Necessary and sufficient conditions for the finite-range well r²(1 − r²)² to bind

In the continuum in three dimensions, H = −∇² − g v(r) (ħ = 1, mass ½), with v(r) = r²(1 − r²)² for r < 1 and v = 0 beyond. For angular momenta ℓ = 0, 1, 2, 4, 5, 7 and 10, bound the coupling at which the first bound state appears.

Bounds and their coefficients are rounded outwards (lower bounds down, sufficient couplings up). The table of lower bounds and the errors come from the printed numbers.

With t = ln r and λ = ℓ + ½, a sector binds exactly when some w(t), which stands for √r times the radial function, has ∫(w′² + λ²w²) dt < g∫q w² dt, where q = r²v. Hölder's inequality and the sharp Sobolev inequality on the line then require g^p I(p) ≥ C(2λ)^(2p−1), with I(p) = ∫q^p dt and C = p^p Γ(p)²/((p − 1)^(p−1) Γ(2p)) (Glaser–Martin–Grosse–Thirring). p = 1 is Bargmann's condition.

I(1) = ∫₀¹ [r³ − 2r⁵ + r⁷] dr = 1/4 − 1/3 + 1/8 = 1/24 ≈ 0.0416667, so g ≥ 48λ
I(5/4) ≈ 0.0184078, so g ≥ 63.003λ^(6/5)
I(3/2) ≈ 0.00833333, so g ≥ 62.130λ^(4/3)
I(2) = ∫₀¹ [r⁷ − 4r⁹ + 6r¹¹ − 4r¹³ + r¹⁵] dr = 1/8 − 2/5 + 1/2 − 2/7 + 1/16 = 1/560 ≈ 0.00178571, so g ≥ 54.650λ^(3/2)
I(3) = ∫₀¹ [r¹¹ − 6r¹³ + 15r¹⁵ − 20r¹⁷ + 15r¹⁹ − 6r²¹ + r²³] dr = 1/12 − 3/7 + 15/16 − 10/9 + 3/4 − 3/11 + 1/24 = 1/11088 ≈ 0.0000901876, so g ≥ 43.058λ^(5/3)
I(4) = ∫₀¹ [r¹⁵ − 8r¹⁷ + 28r¹⁹ − 56r²¹ + 70r²³ − 56r²⁵ + 28r²⁷ − 8r²⁹ + r³¹] dr = 1/16 − 4/9 + 7/5 − 28/11 + 35/12 − 28/13 + 1 − 4/15 + 1/32 = 1/205920 ≈ 4.85625×10⁻⁶, so g ≥ 36.552λ^(7/4)
I(6) = ∫₀¹ [r²³ − 12r²⁵ + 66r²⁷ − 220r²⁹ + 495r³¹ − 792r³³ + 924r³⁵ − 792r³⁷ + 495r³⁹ − 220r⁴¹ + 66r⁴³ − 12r⁴⁵ + r⁴⁷] dr = 1/24 − 6/13 + 33/14 − 22/3 + 495/32 − 396/17 + 77/3 − 396/19 + 99/8 − 110/21 + 3/2 − 6/23 + 1/48 = 1/64899744 ≈ 1.54084×10⁻⁸, so g ≥ 29.909λ^(11/6)
p → ∞ is Hardy's bound. q peaks at r ≈ 0.707, where dq/dr = 4r³ − 12r⁵ + 8r⁷ vanishes, and q ≤ 0.0625 gives g ≥ 16λ².

The resulting lower bounds on g are:
ℓ | p = 1 | 5/4 | 3/2 | 2 | 3 | 4 | 6 | ∞
0 | 24.0 | 27.42 | 24.6 | 19.3 | 13.5 | 10.8 | 8.39 | 4.00
1 | 72.0 | 102.4 | 106.6 | 100.3 | 84.6 | 74.3 | 62.8 | 36.0
2 | 120 | 189 | 210 | 216.0 | 198 | 181 | 160 | 100
4 | 216 | 383 | 461 | 521 | 528 | 508 | 471 | 324
5 | 264 | 487 | 603 | 704 | 737.8 | 722 | 680 | 484
7 | 360 | 707 | 912 | 1122 | 1237 | 1242 | 1202 | 900
10 | 504 | 1058 | 1428 | 1859 | 2167 | 2238 | 2228 | 1764

Martin's s-wave condition is g² ∫v dr ∫r²v dr ≥ 1. Here ∫v dr = 1/3 − 2/5 + 1/7 = 8/105 ≈ 0.0761905 and ∫r²v dr = 1/5 − 2/7 + 1/9 = 8/315 ≈ 0.0253968, so g ≥ 22.7.

Any trial w gives a sufficient coupling, the left side's integral over the right's. Calogero's has a kink at r = R, and the Sobolev optimizers are smooth.
ℓ = 0: √min(r/R, R/r) with R = 0.63 gives 1/0.033354, or 30.0. √sech(ln(r/0.6)) gives (3π/8)/0.0398208, or 29.6.
ℓ = 1: min(r/R, R/r)^(3/2) with R = 0.66 gives 3/0.023498, or 128. √sech(3 ln(r/0.63)) gives (9π/8)/0.0324166, or 109.03.
ℓ = 2: min(r/R, R/r)^(5/2) with R = 0.66 gives 5/0.017923, or 279. sech(5 ln(r/0.64)/2) gives (20/3)/0.0299626, or 222.5.
ℓ = 4: min(r/R, R/r)^(9/2) with R = 0.68 gives 9/0.011942, or 754. sech²(9 ln(r/0.65)/4) gives (72/5)/0.0263286, or 547.0.
ℓ = 5: min(r/R, R/r)^(11/2) with R = 0.68 gives 11/0.010170, or 1082. sech²(11 ln(r/0.66)/4) gives (88/5)/0.0234391, or 750.9.
ℓ = 7: min(r/R, R/r)^(15/2) with R = 0.69 gives 15/0.0078065, or 1922. sech²(15 ln(r/0.67)/4) gives 24/0.0189778, or 1264.7.
ℓ = 10: min(r/R, R/r)^(21/2) with R = 0.69 gives 21/0.0057404, or 3659. sech³(7 ln(r/0.68)/2) gives (192/5)/0.0169389, or 2267.0.

A validated node count gives the true thresholds, and relative errors are measured from the middle of its interval. The table has them for the better upper bound and for the best finite p above. Its last columns share out the latter's loss, unless that is negligible, between the two inequalities, in the true state (uncertified).
ℓ | between | upper bound's error | p | its error | Hölder's share | Sobolev's
0 | 28.136 and 28.137 | 5.2% | 5/4 | 2.5% | 83% | 17%
1 | 108.672 and 108.674 | 0.33% | 3/2 | 1.9% | 86% | 14%
2 | 220.98 and 220.99 | 0.69% | 2 | 2.3% | 80% | 20%
4 | 540.31 and 540.32 | 1.2% | 3 | 2.3% | 70% | 30%
5 | 747.35 and 747.36 | 0.47% | 3 | 1.3% | 76% | 24%
7 | 1256.50 and 1256.51 | 0.65% | 4 | 1.2% | 68% | 32%
10 | 2258.64 and 2258.65 | 0.37% | 4 | 0.91% | 70% | 30%